Bounds on ground-state correlations in the spinless t–V model on the square lattice of plaquettes at n = 1/2

Spinless fermions move on an infinite two-dimensional lattice with sites A, B, C and D in each cell. Each cell's bonds, with the far end's cell offset in brackets, are of two types:
  α (in plaquettes): A–B, A–C, B–D, C–D, with t = 1, V = 1
  β (between plaquettes): B–A(1,0), D–C(1,0), C–A(0,1), D–B(0,1), with t = 0.7, V = 0.7
Each site has four bonds.

  H = Σ_bonds [−t T_ij + V q_i q_j],

with T_ij = c†_i c_j + h.c. and q_i = n_i − ½. There are n = 1/2 fermions per site, or 2 per cell, and e is the ground-state energy per site. What can be proved about ⟨q(A00) q(B00)⟩ and ⟨T(A00,B00)⟩ and about other local means, in any ground state averaged over the translations and point symmetries of H? Sites are named by position, so B10 is site B of cell (1,0).

Bounds and proved ranges are rounded outwards (lower ends down, upper ends up), and a tiny safety margin can shift even round values. Percentages and ratios come from the printed numbers.

Averaging also over the particle–hole symmetry changes none of the means bounded here. The state's expectation values (moments) have the given density, and obey four more kinds of constraint. Minimizing and maximizing a mean over all symmetric moments that do so is a semidefinite program, whose dual certifies the range.

Positivity: ⟨O†O⟩ ≥ 0 for every O on one bond, and for all linear combinations of the following. Operators are taken from windows: those of radius 0 to 3, counted in bonds, around the sites A00 B00 C00 hold 3, 10, 21 and 36 sites. The largest supplies c_i. That of radius 2 supplies n_i; c†_i c_j; c_i c_j; q_i c_j. Here a pair i, j is a bond. Adjoints are included. Positivity is also imposed for all O on the sites A00 B00 C00 D00 A01 B01. These involve 464 moments and give e ≥ −0.8721.

Energy: a ground state lies below every trial state. Uncorrelated sites, filled at random, have energy 0. A Hartree–Fock state (densities that differ by up to 0.62 on equivalent sites) gives e ≤ −0.8250. Separate strips holding 7/8 of the bonds, in matrix-product states of bond dimension 50, give e ≤ −0.8017. So the moments' energy is held below −0.8250.

Stationarity: ⟨[H, O]⟩ = 0 for every number-conserving O. A search among O of low degree gave five independent equations with no new moments, raising the bound to −0.8720.

Stability: the state is a ground state of H − μN for some chemical potential μ, so ⟨O†[H − μN, O]⟩ ≥ 0. This is imposed for linear combinations of one-site operators from the window of radius 2. Particle–hole symmetry allows μ = 0, so they may add or remove particles. For Hermitian O it is the sum rule ⟨[O, [H, O]]⟩ ≥ 0:
  O = q(A10) gives 2⟨T(A10,B10)⟩ + 1.4⟨T(B00,A10)⟩ ≥ 0.

The table has the proved ranges as constraints are added, and then as some are weakened again.
constraints | ⟨q(A00) q(B00)⟩ | ⟨T(A00,B00)⟩ | seconds
single bonds and energy | −0.250 to 0.184 | −0.301 to 1.000 | <0.1
positivity and energy | −0.196 to −0.060 | 0.283 to 0.495 | 2
+ stationarity | −0.182 to −0.061 | 0.300 to 0.479 | 2
+ stability | −0.182 to −0.061 | 0.300 to 0.479 | 2
no energy ceiling | −0.206 to 0.017 | 0.094 to 0.498 | 2
no energy ceiling and no stability | −0.206 to 0.250 | −0.500 to 0.500 | 2
For ⟨q(A00) q(B00)⟩, stationarity narrows the range by 11%. With no ceiling it is 1.8 times as wide, and there stability cuts 51% of the range. For ⟨T(A00,B00)⟩, stationarity narrows the range by 16%. With no ceiling it is 2.3 times as wide, and there stability cuts 60% of the range.

With all constraints, the proved ranges are these, beside uncertified values.
mean | bonds apart | proved range | best trial state
⟨T(A00,B00)⟩ | 1 | 0.300 to 0.479 | 0.411
⟨T(B00,A10)⟩ | 1 | 0.166 to 0.431 | 0.279
⟨q(A00) q(B00)⟩ | 1 | −0.182 to −0.061 | −0.138
⟨q(B00) q(A10)⟩ | 1 | −0.179 to −0.033 | −0.115
⟨q(B01) q(C10)⟩ | 2 | −0.098 to 0.170 | 0.095
⟨q(B00) q(C10)⟩ | 2 | −0.040 to 0.160 | 0.093
⟨q(A00) q(D00)⟩ | 2 | −0.040 to 0.139 | 0.088
⟨q(A00) q(A01)⟩ | 2 | −0.060 to 0.157 | 0.096

The energy itself is known to 5.7% of the 0.8250 gained over the uncorrelated sites: −0.8720 ≤ e ≤ −0.8250.